Bounding an observable with 2-RDM conditions: 6 electrons in 7 orbitals of the singlet N#[C][Al] with its N–C–Al angle at 115°

The singlet CAlN (SMILES N#[C][Al]), with its N–C–Al angle set to 115°. It lies in the xy plane. Bond lengths in Å: N–C 1.16; C–Al 2.00. We keep 6 electrons in 7 localized RHF/cc-pVDZ orbitals, and freeze the other 20. Filled in the mean field: 1 = σ(C–Al), 2 = π(N–C), 3 = s(Al). Empty: 4 = pz(Al), 5 = p(Al), 6 = σ*(C–Al), 7 = π*(N–C).

H = Σ h_pq E_pq + ½ Σ (pq|rs)(E_pq E_rs − δ_qr E_ps), where E_pq = a_p†a_q + b_p†b_q, and a and b annihilate up and down electrons. Our bounds are for this finite model, defined by these rounded integrals, with h_pq = h_qp, (pq|rs) = (qp|rs) = (rs|pq) and all others zero. Repulsion integrals under 12 were replaced by their mean field. All energies are in millihartree.
h11 = −2400, h22 = −2145, h33 = −1595, h44 = −1423, h55 = −1435, h66 = −1505, h77 = −1772, h12 = 105, h13 = −94, h15 = −60, h16 = −199, h17 = −37, h23 = 77, h25 = −41, h26 = 38, h27 = 195, h35 = −39, h36 = 178, h37 = −51, h56 = 13, h57 = 36, h67 = 40
(11|11) = 601, (11|22) = 393, (11|33) = 230, (11|44) = 246, (11|55) = 247, (11|66) = 372, (11|77) = 438, (22|22) = 506, (22|33) = 193, (22|44) = 209, (22|55) = 217, (22|66) = 284, (22|77) = 515, (33|33) = 367, (33|44) = 313, (33|55) = 313, (33|66) = 292, (33|77) = 184, (44|44) = 311, (44|55) = 276, (44|66) = 276, (44|77) = 202, (55|55) = 311, (55|66) = 275, (55|77) = 209, (66|66) = 329, (66|77) = 293, (77|77) = 564
(12|12) = 32, (16|16) = 68, (17|17) = 51, (26|26) = 18, (27|27) = 144, (34|34) = 67, (35|35) = 66, (36|36) = 42, (45|45) = 17, (46|46) = 21, (56|56) = 21, (67|67) = 14
(11|12) = −18, (11|13) = 15, (11|15) = 17, (11|16) = 120, (11|23) = −14, (11|25) = 20, (11|26) = −20, (11|27) = −112, (11|36) = −56, (11|37) = 15, (11|56) = 15, (11|57) = −19, (11|67) = 27, (22|15) = 22, (22|16) = 58, (22|25) = 35, (22|26) = −43, (22|27) = 28, (22|35) = 19, (22|36) = −41, (22|37) = 24, (22|56) = −18, (33|12) = −22, (33|16) = −25, (33|17) = 19, (33|25) = −17, (33|26) = 22, (33|27) = −17, (33|36) = 16, (33|37) = −14, (44|12) = −21, (44|16) = −15, (44|17) = 17, (44|25) = −12, (44|26) = 17, (44|27) = −18, (44|36) = −14, (55|12) = −19, (55|16) = −14, (55|17) = 16, (55|25) = −16, (55|26) = 17, (55|27) = −15, (55|36) = −13, (66|12) = −28, (66|16) = 30, (66|17) = 26, (66|27) = −50, (66|36) = −22, (66|67) = 14, (77|12) = 13, (77|15) = 25, (77|16) = 83, (77|25) = 44, (77|26) = −50, (77|27) = 18, (77|35) = 12, (77|36) = −40, (77|37) = 27
(12|17) = −37, (12|67) = −12, (13|36) = −13, (15|16) = 12, (16|25) = 12, (16|26) = −18, (16|27) = −37, (16|67) = 14, (17|27) = 13, (17|67) = 14, (23|27) = 12, (27|57) = 27, (27|67) = −26, (34|46) = −17, (35|56) = −17

We want two-sided bounds on A = E32, the one-electron density matrix element between π(N–C) and s(Al), in the lowest singlet. Which conditions matter for it? The variational 2-RDM (two-electron reduced density matrix) lower bound, or bootstrap, is a semidefinite program. Its unknowns are the one- and two-body moments (expectation values), and it minimizes ⟨H⟩ under conditions that the true state meets. The moments that it finds, the minimizer, need not be those of any state. They can be taken real, and averaged over spin rotations and the changes of orbitals' signs that leave H unchanged. We start with the sum rules ⟨N⟩ = 6, ⟨E_pq N⟩ = 6⟨E_pq⟩ and ⟨S²⟩ = 0, and with ⟨O†O⟩ ≥ 0 for every O that removes two electrons (the P condition), adds two (Q) or moves one (G). To bound A, we minimize ⟨A⟩ or ⟨−A⟩ instead, with the ceiling ⟨H⟩ ≤ −7662.57, which is just above the energy of multireference CISD (up to two electrons moved from 2220000, 2020002 or 2202000). We build several such CI states with the help of the exact eigenvector, and pick one with a small error. At each step we try further conditions, going on to larger ones, up to a limit, if none gains much. We shortlist them by their results, and from that list keep the cheapest that narrows the range at least three quarters as much as the best. Tables also give the gain in the energy bound.

For orbital 1, say, α1 = a1†a1, β1 = b1†b1, α1′ = 1 − α1, n1 = E11, m1 = 2 − n1, S1 is its spin, and z1, s1 and d1 project on zero, single and double occupation. A configuration lists the number of electrons in each orbital. We compare with a trial state, here the lowest singlet eigenvector, at −7663.225. Its main configurations, with their weights rounded down, are 2220000 91.5%, 2020002 2.2%, 2202000 2.2%, 2200200 2.0%, 1120011 0.30%, 0220020 0.27%. Numbers are computed in floating point unless they are called proved. Proved bounds are rounded outwards. Unproved energies and gains can be off by 1 in their last digit, as we round them so that they add up. Working uses the printed numbers, an expectation value given without working uses the unrounded moments, and a 0 may be a small number rounded.

The trial state has ⟨A⟩ = −0.0105. Adding λA to H, made Hermitian, would change its energy by λ⟨A⟩ − ½χλ² to second order, with χ = 0.125 per hartree. So actual states with a small extra energy g can shift ⟨A⟩ by about √(2χg). P, Q and G bound the energy by −7671.552, which is g = 8.982 below the ceiling, and that suggests a range of ±0.0474. Diagonalizing H + λA for all λ shows that actual singlet states within that g shift it by −0.0584 and +0.0476 at most.

Step 1. The range is −0.0770 to 0.0393, a width of 0.1163. We always look at the end that is further from the trial state's value. Here that is the lower end, the minimizer of ⟨A⟩. We show a few of the moments, rounded, in units of 10⁻⁴. We mostly pick ones that differ a lot from the trial state's, or that A or a test below depends on.
moment | meaning | trial state | minimizer
d7 | π*(N–C) doubly occupied | 273 | 353
m3 | holes in s(Al) | 968 | 1960
n4 | electrons in pz(Al) | 495 | 1121
m3n4 | holes in s(Al) times electrons in pz(Al) | 966 | 1967
S1·S7 | spin correlation of σ(C–Al) and π*(N–C) | 3 | 25
E32 | an electron from π(N–C) to s(Al) | −105 | −770
E42E43 | electrons from π(N–C) to pz(Al) and from s(Al) to pz(Al) | −252 | −1171
Against the trial state, the minimizer changes the terms of H that move no electrons by +46.70. Among the others, it saves most on moving an electron from π(N–C) to s(Al) (−6.59), then a pair from s(Al) to pz(Al) (−6.29), then a pair from s(Al) to p(Al) (−6.08).
With K = n4 + n5 + n6 + n7 electrons excited, ⟨K(K − 1)⟩/⟨K⟩ would be 1 for double excitations alone. It is 1.09 in the trial state and 1.68 in the minimizer, whose excitations come in larger bunches.

In the first two steps we search separately for broken equations ⟨[H, E_pq]⟩ = 0, and may reserve a numbered test for one of them, even if other kinds of test promise more. To find the other numbered tests, we scan thousands of simple inequalities at the minimizer, and pick a few that it breaks, favouring short ones with a large estimated gain.

(1) An eigenstate's energy doesn't change to first order when π(N–C) is rotated into s(Al), so ⟨[H, E32]⟩ = 0. We write out the commutator's largest terms, with the moments as plain numbers, and add the others last.
⟨[H, E32]⟩ = ⟨49 m3 + 117 E32 − 174 m3E32 − 331 E32n7 + 67 E42E43 + 104 E32n4 + 66 E52E53 + …⟩ = 49(0.196) + 117(−0.077) − 174(−0.0489) − 331(−0.025) + 67(−0.1171) + 104(−0.0619) + 66(−0.0955) + (−7.82) ≈ −11.03, which is impossible.

(2) The spin of σ(C–Al) can couple to π*(N–C) only while that holds one electron, and S1·S7 is −¾ in a singlet and ¼ in a triplet. So S1·S7 ≤ ¼ s7.
⟨¼ s7 − S1·S7⟩ = ¼(65) − 25 = −8.75, which is impossible. The trial state gives 8.7.

Erdahl's T1 condition is ⟨O†O + OO†⟩ ≥ 0 for any sum O of products of three annihilators. The three-body terms cancel.
(3) This tests the amplitude for moving a pair from s(Al) to p(Al) with the T1 operators u = a3b3a4, v = a4a5b5 and w = a4a6b6, writing (u,v) for ⟨u†v + vu†⟩.
(u,u) = ⟨α3β3α4 + α3′β3′α4′⟩ = ⟨½ n4 + z3 − ½ m3n4⟩ = ½(1121) + 824 − ½(1967) = 401
(v,v) = ⟨α4α5β5 + α4′α5′β5′⟩ = ⟨1 − ½ n4 − n5 + d5 + ½ n4n5⟩ = 10000 − ½(1121) − 1081 + 504 + ½(66) = 8895.5
(w,w) = ⟨α4α6β6 + α4′α6′β6′⟩ = ⟨1 − ½ n4 − n6 + d6 + ½ n4n6⟩ = 10000 − ½(1121) − 361 + 135 + ½(196) = 9311.5
(u,v) = ⟨a5†b5†b3a3⟩ = ⟨½ E53²⟩ = ½(−3775) = −1887.5
(u,w) = ⟨a6†b6†b3a3⟩ = ⟨½ E63²⟩ = ½(−1544) = −772
(v,w) = ⟨a6†b6†b5a5⟩ = ⟨½ E65²⟩ = ½(349) = 174.5
For O = 10u + 2v + w, (O,O) = 100(401) + 4(8895.5) + 9311.5 + 40(−1887.5) + 20(−772) + 4(174.5) = −5248.5, which is impossible. The trial state gives 6156.

T2 is like T1, but for products of a creator followed by two annihilators. Braces limit O to some orbitals. Three sets in braces give the orbitals for each of O's three factors. Doublet or quartet limits O to that spin. We can ask that a few orbitals have a positive reduced density matrix, with only the electron numbers and spins that the other orbitals can complete. Its higher moments are new unknowns, shared with any other condition on those orbitals. A triangle inequality says that the probabilities of an occupation pattern on three spin orbitals and of its opposite have a nonnegative sum. The Brillouin conditions are ⟨[H, E_pq]⟩ = 0, which holds in any eigenstate.
A condition's cost is its number of Lagrange multipliers: one for an equation or inequality, and r(r + 1)/2 for each spin block with r rows, which makes 3724 for P, Q and G.
To search for good orbitals for a type of condition, we estimate the gains of many choices for the end that we look at, solve with up to three of the most promising, and list the best for that end. Other candidates may just take the orbitals of a numbered test. In all we solve with 19 conditions, and list 10. From a long list like this one we also drop some at random, but never the best of all for that end.
condition | cost | energy gain | least ⟨A⟩ | greatest ⟨A⟩ | width
(2) alone | 1 | 0.046 | −0.0769 | 0.0393 | 0.1162
(1) alone | 1 | 0.000 | −0.0739 | 0.0371 | 0.1110
Brillouin conditions | 21 | 0.000 | −0.0733 | 0.0354 | 0.1087
(2) for every choice of orbitals | 42 | 0.046 | −0.0769 | 0.0393 | 0.1162
T1 on {3,4,5,6} | 220 | 0.687 | −0.0747 | 0.0373 | 0.1120
quartet T2 on {1,2,3,6} | 300 | 0.765 | −0.0700 | 0.0363 | 0.1063
all triangle inequalities | 728 | 0.005 | −0.0770 | 0.0393 | 0.1163
T1 on {6,7}{1,2,6}{1,2,3,5,6} | 808 | 2.642 | −0.0642 | 0.0299 | 0.0941
T1 on {1,2,3,6,7} | 875 | 2.616 | −0.0653 | 0.0300 | 0.0953
density matrix of {3,4,5,6} | 902 | 2.080 | −0.0690 | 0.0333 | 0.1023
The Brillouin conditions close 0% of the energy gap, and 7% of the range. We keep T1 on {6,7}{1,2,6}{1,2,3,5,6}.

Step 2. We look at the lower end, the minimizer of ⟨A⟩.
moment | meaning | trial state | minimizer
m3 | holes in s(Al) | 968 | 1734
n4 | electrons in pz(Al) | 495 | 1003
m1m3 | holes in σ(C–Al) times holes in s(Al) | 37 | 461
E32 | an electron from π(N–C) to s(Al) | −105 | −642
E54² | a pair from pz(Al) to p(Al) | 472 | 880
⟨K(K − 1)⟩/⟨K⟩ is 1.67, against 1.09 in the trial state.

(4) This tests the amplitude for moving a pair from s(Al) to σ*(C–Al) with the T2 operators u = b3†a1a6, v = b3†a1a3 and w = b6†a1a3.
(u,u) = ⟨α1β3′α6 + α1′β3α6′⟩ = ⟨½ m1 − ¼ m1m3 − ¼ m1n6 + ¼ m3n6 + ⅓ S1·S3 + ⅓ S1·S6 + ⅓ S3·S6⟩ = 35
(v,v) = ⟨α1α3β3′ + α1′α3′β3⟩ = ⟨½ m3 − z3 + ⅔ S1·S3⟩ = 111
(w,w) = ⟨α1α3β6′ + α1′α3′β6⟩ = ⟨1 − ½ m1 − ½ m3 − ½ n6 + ¼ m1m3 + ¼ m1n6 + ¼ m3n6 + ⅓ S1·S3 + ⅓ S1·S6 + ⅓ S3·S6⟩ = 9101
(u,v) = ⟨−a6†a3α1′ + a6†a3β3′⟩ = ⟨½ E63m3 − ⅙ E63m1 − ⅙ E61E13⟩ = 48
(u,w) = ⟨−a6†b6†b3a3⟩ = ⟨−½ E63²⟩ = 697
(v,w) = ⟨−b6†b3 + b6†b3α1′ + b6†b3α3′⟩ = ⟨−½ E63 + ½ E63m3 + ⅓ E63m1 − ⅙ E61E13⟩ = 193
For O = 14u − 4v − w, (O,O) = 196(35) + 16(111) + 9101 − 112(48) − 28(697) + 8(193) = −5611, which is impossible. The trial state gives 7270.

(5) An orbital that is empty or doubly occupied acts as a spin ½ (Anderson's pseudospin), which adding a pair flips. W = ¼[(n4 − 1)(n5 − 1) + (E45² + E54²)] is a product of the pseudospins of pz(Al) and p(Al). It is ¼ or −¾ if neither is singly occupied, and otherwise 0. So W ≤ ¼(1 − s5).
⟨¼(1 − s5) − W⟩ = ⟨¼ n4 + ½ d5 − ¼ n4n5 − ½ E54²⟩ = ¼(1003) + ½(414) − ¼(111) − ½(880) = −10, which is impossible. The trial state gives 0.3.

The stability condition is ⟨[O†, [H, O]]⟩ ≥ 0 for every combination O of the E_pq, which keeps N and S and so can't lower the energy.
We solve with 15 conditions, and list 10.
condition | cost | energy gain | least ⟨A⟩ | greatest ⟨A⟩ | width
(5) alone | 1 | 0.002 | −0.0641 | 0.0299 | 0.0940
density matrix of {4,5} | 15 | 0.003 | −0.0641 | 0.0299 | 0.0940
Brillouin conditions | 21 | 0.069 | −0.0610 | 0.0267 | 0.0877
T2 on {3,6}†{1}{3,6} | 46 | 0.244 | −0.0632 | 0.0293 | 0.0925
quartet T1 on {1,2,3,5,6,7} | 210 | 0.090 | −0.0631 | 0.0292 | 0.0923
T2 on {1,3,6} | 423 | 0.335 | −0.0630 | 0.0289 | 0.0919
T1 on {2,3,4,5,6} | 875 | 0.529 | −0.0601 | 0.0274 | 0.0875
density matrix of {1,2,3,6} | 902 | 1.395 | −0.0560 | 0.0243 | 0.0803
stability condition | 1225 | 0.000 | −0.0642 | 0.0299 | 0.0941
T1 on {1,2,3}{2,6,7}{1,2,5,6,7} | 1446 | 1.283 | −0.0585 | 0.0254 | 0.0839
We keep the density matrix of {1,2,3,6}.

Step 3. We look at the lower end, the minimizer of ⟨A⟩.
moment | meaning | trial state | minimizer
d4 | pz(Al) doubly occupied | 248 | 450
m3 | holes in s(Al) | 968 | 1599
n4 | electrons in pz(Al) | 495 | 906
E32 | an electron from π(N–C) to s(Al) | −105 | −560
E54² | a pair from pz(Al) to p(Al) | 472 | 804
⟨K(K − 1)⟩/⟨K⟩ is 1.59, against 1.09 in the trial state.

(6) The spin of σ*(C–Al) can couple to pz(Al) only while that holds one electron. So S4·S6 ≤ ¼ s4.
⟨¼ s4 − S4·S6⟩ = ¼(6) − 9 = −7.5, which is impossible. The trial state gives 0.

(7) This tests the amplitude for moving a pair from pz(Al) to p(Al) with the T2 operators u = b5†a4a7 and v = b4†a5a7.
(u,u) = ⟨α4β5′α7 + α4′β5α7′⟩ = ⟨½ n5 − ¼ n4n5 + ¼ n4n7 − ¼ n5n7 + ⅓ S4·S5 + ⅓ S4·S7 + ⅓ S5·S7⟩ = ½(805) − ¼(89) + ¼(17) − ¼(500) + ⅓(0) + ⅓(−2) + ⅓(−11) ≈ 255
(v,v) = ⟨β4′α5α7 + β4α5′α7′⟩ = ⟨½ n4 − ¼ n4n5 − ¼ n4n7 + ¼ n5n7 + ⅓ S4·S5 + ⅓ S4·S7 + ⅓ S5·S7⟩ = ½(906) − ¼(89) − ¼(17) + ¼(500) + ⅓(0) + ⅓(−2) + ⅓(−11) ≈ 547
(u,v) = ⟨−a5†b5†b4a4⟩ = ⟨−½ E54²⟩ = −½(804) = −402
For O = 5u + 4v, (O,O) = 25(255) + 16(547) + 40(−402) = −953, which is impossible. The trial state gives 311.

T2′ extends T2 by letting each of its two squares add its own single annihilators, on any of the same orbitals, to O.
We solve with 21 conditions, and list 10.
condition | cost | energy gain | least ⟨A⟩ | greatest ⟨A⟩ | width
(7) alone | 1 | 0.119 | −0.0557 | 0.0239 | 0.0796
(6) alone | 1 | 0.005 | −0.0559 | 0.0243 | 0.0802
density matrix of {4,6} | 15 | 0.005 | −0.0559 | 0.0243 | 0.0802
Brillouin conditions | 21 | 0.094 | −0.0531 | 0.0218 | 0.0749
T2 on {2,3}†{2,7}{1,2,3,6} | 570 | 0.223 | −0.0550 | 0.0231 | 0.0781
density matrix of {1,2,6,7} | 902 | 1.072 | −0.0508 | 0.0192 | 0.0700
density matrices of {1,2,6,7} and {3,4,5,6} | 1804 | 1.866 | −0.0460 | 0.0155 | 0.0615
T2′ on {1,2,3,5}†{5,7}{2,5,6,7} | 2040 | 0.464 | −0.0547 | 0.0227 | 0.0774
T1 on {1,2,3,5,6,7} | 2695 | 1.632 | −0.0483 | 0.0177 | 0.0660
T2 on {2,3,6,7}†{1,2,6,7}{1,2,3,6,7} | 5476 | 0.976 | −0.0523 | 0.0200 | 0.0723
We keep the density matrices of {1,2,6,7} and {3,4,5,6}.

Step 4. We look at the lower end, the minimizer of ⟨A⟩.
moment | meaning | trial state | minimizer
m3 | holes in s(Al) | 968 | 1437
m2n5 | holes in π(N–C) times electrons in p(Al) | 40 | 442
n5n7 | electrons in p(Al) times electrons in π*(N–C) | 29 | 417
E32 | an electron from π(N–C) to s(Al) | −105 | −460
E43² | a pair from s(Al) to pz(Al) | −2989 | −3420
⟨K(K − 1)⟩/⟨K⟩ is 1.43, against 1.09 in the trial state.

We solve with 13 conditions, and list 9.
condition | cost | energy gain | least ⟨A⟩ | greatest ⟨A⟩ | width
Brillouin conditions | 21 | 0.216 | −0.0439 | 0.0136 | 0.0575
density matrices of {2,3,5}, {2,3,7}, {2,5,7} and {4,5,7} | 420 | 0.580 | −0.0433 | 0.0136 | 0.0569
all triangle inequalities | 728 | 0.000 | −0.0460 | 0.0155 | 0.0615
T1 on {1,2,3,5,7} | 875 | 0.379 | −0.0444 | 0.0142 | 0.0586
T1 on {1,2,3,5,6,7} | 2695 | 0.997 | −0.0395 | 0.0112 | 0.0507
quartet T2 on {2,3,5,6,7}†{1,3,5,6,7}{2,3,5,6,7} | 2850 | 0.777 | −0.0414 | 0.0121 | 0.0535
doublet T2 on {2,3,5,6,7}†{5,7}{1,2,3,5,7} | 3240 | 0.195 | −0.0458 | 0.0148 | 0.0606
all of T1 | 6958 | 1.135 | −0.0380 | 0.0104 | 0.0484
T2′ on {1,2,3,5,7}†{2,5,7}{2,3,6,7} | 7363 | 0.824 | −0.0414 | 0.0122 | 0.0536
We keep T1 on {1,2,3,5,6,7}.

Step 5. We look at the lower end, the minimizer of ⟨A⟩.
moment | meaning | trial state | minimizer
m3 | holes in s(Al) | 968 | 1320
m2m3 | holes in π(N–C) times holes in s(Al) | 63 | 408
m3n7 | holes in s(Al) times electrons in π*(N–C) | 62 | 385
E32 | an electron from π(N–C) to s(Al) | −105 | −395
E43² | a pair from s(Al) to pz(Al) | −2989 | −3327
⟨K(K − 1)⟩/⟨K⟩ is 1.40, against 1.09 in the trial state.

We solve with 13 conditions, and list 9.
condition | cost | energy gain | least ⟨A⟩ | greatest ⟨A⟩ | width
Brillouin conditions | 21 | 0.016 | −0.0384 | 0.0101 | 0.0485
stability condition | 1225 | 0.000 | −0.0395 | 0.0112 | 0.0507
T1 on {4,5}{1,2,3,4,7}{1,2,3,5,7} | 1411 | 0.001 | −0.0393 | 0.0112 | 0.0505
T2′ on {1,2,3,5,7}†{2,5,7}{3,5,7} | 3705 | 0.076 | −0.0388 | 0.0109 | 0.0497
T2 on {2,3,5,7}†{2,5,7}{1,2,3,7} | 3906 | 0.050 | −0.0392 | 0.0110 | 0.0502
quartet T2 on {1,2,3,5,6,7} | 4095 | 0.260 | −0.0371 | 0.0096 | 0.0467
all of T1 | 6958 | 0.138 | −0.0380 | 0.0104 | 0.0484
T2 on {2,3,5,6,7}†{2,5,6}{1,2,3,5,7} | 10345 | 0.116 | −0.0388 | 0.0107 | 0.0495
T2′ on {2,3,5,6,7}†{1,2,3}{1,2,3,5,6,7} | 12708 | 0.478 | −0.0362 | 0.0087 | 0.0449
We keep T2′ on {2,3,5,6,7}†{1,2,3}{1,2,3,5,6,7}.

For comparison, we add whole conditions to P, Q and G in place of ours.
condition | cost | energy gap | width | width with the Brillouin conditions too
all of T1 | 6958 | 2.117 | 0.0588 | 0.0553
all of T2′ | 74781 | 0.161 | 0.0292 | 0.0278

For the conditions that we kept, the Lagrange multipliers write A and −A as constants plus terms with nonnegative expectation values (sum-of-squares certificates, too long to print). Rounding them and the trial state, checking in exact arithmetic and rounding the result outwards proves −0.0363 ≤ ⟨A⟩ ≤ 0.0088.